The spin of six strongly repelling electrons on a seven-site cluster with 15 bonds

The seven sites have one orbital each, and the 15 bonds are 1–2–…–7, 1–6, 1–7, 2–5, 2–6, 2–7, 3–5, 3–7, 4–6 and 4–7. The Hamiltonian is H = −t Σ hᵢⱼ + U Σ nᵢ↑nᵢ↓, where hᵢⱼ = Σσ (c†ᵢσ cⱼσ + h.c.) hops along a bond. Here t = 1, so energies are in units of t.

This finite Hubbard model holds six electrons, and E(S) is its lowest energy with total spin S. Which spin does the ground state have at large U, and from which U on can that be proved?

Each U that suffices for the proof is rounded up, as are bounds marked ≤. Ratios come from the printed numbers.

The one-electron levels are −4.3723, −1, 0 (twice), 1.3723 and 2 (twice). The fully polarized state fills the lowest six, for an energy of −2.0000 at any U. There is one hole, and the product of the matrix elements −t is negative around the loop through sites 1, 2 and 6, so Nagaoka's sign condition fails. Let T be the hopping, P project on states with no doubly occupied site, and Q = 1 − P. At U = ∞ only PTP is left.

S | multiplets in P | in Q | lowest of T | lowest of PTP
0 | 35 | 455 | −10.7446 | −3.138385
1 | 63 | 525 | −10.7446 | −3.152700
2 | 35 | 105 | −8.3723 | −3.000000
3 | 7 | 0 | −2.0000 | −2.000000

The triplet wins at U = ∞, and since that state feels no repulsion, its energy E* ≈ −3.152700 is an upper bound at every U. For another spin, let γ be the height of PTP above E*, and κ the depth of T below E*, so that Q(H − E*)Q ≥ U − κ. With B = QTP, the Schur complement shows that this spin lies above E* once U > κ + ‖B(PTP − E*)⁻¹B†‖, and more crudely once U > κ + ‖B‖²/γ. For S = 0 the crude value is about 7.5919 + 28.83/0.014315. Keeping all of QHQ gives the exact U at which the spin passes E*. Each value is rounded up and verified (0.2 s in all), and covers every larger U. S = 3 has no states in Q, and stays above E*.

S | κ | γ | ‖B‖² | U that suffices: crude | with the resolvent | with all of QHQ
0 | 7.5919 | 0.014315 | 28.83 | 2022 | 1988 | 1979
2 | 5.2196 | 0.152700 | 18.56 | 127 | 125 | 119

So the ground state is a triplet for every U ≥ 1979. The crude test asks for 1.02 times that, and the resolvent for 1.00 times. The triplet's own energy is lower at finite U, and an upper bound found at one U holds for all smaller U. Using it in place of E* extends the proof a step at a time.

from U | E(1) ≤ | first other spin to reach it | proved down to U
1979 | −3.1646 | 0 | 1081
1081 | −3.1745 | 0 | 784
784 | −3.1828 | 0 | 637
637 | −3.1897 | 0 | 552
552 | −3.1954 | 0 | 496
496 | −3.2003 | 0 | 457
457 | −3.2043 | 0 | 429
429 | −3.2077 | 0 | 408

Together these prove S = 1 for all U ≥ 408, where we stop. Uncertified values of E(S) − E*, for the spins that depend on U, are:

U | S = 0 | S = 1 | S = 2
10 | −2.311 | −2.148 | −1.504
20 | −1.289 | −1.137 | −0.724
50 | −0.537 | −0.466 | −0.207
100 | −0.266 | −0.235 | −0.028
200 | −0.127 | −0.118 | 0.062
500 | −0.042 | −0.047 | 0.116
1000 | −0.014 | −0.024 | 0.134

Other electron numbers N < 7 go the same way. Near ties at U = ∞ are left undecided.

N | E* | other S | κ | γ | ‖B‖² | U with the resolvent | with all of QHQ
2 | −7.2846 (S = 0) | 1 | −1.9123 | 1.9123 | 0.00 | 0 | 0
3 | −7.3594 (S = 1/2) | 3/2 | −1.9871 | 1.9871 | 0.00 | 0 | 0
4 | −6.5055 (S = 0) | 1 | 3.2391 | 0.2237 | 21.00 | 86.4 | 79.9
4 | the same | 2 | −1.1332 | 1.1332 | 0.00 | 0 | 0
5 | −5.184 (S = 1/2 or 3/2, within 0.01) | – | – | – | – | – | –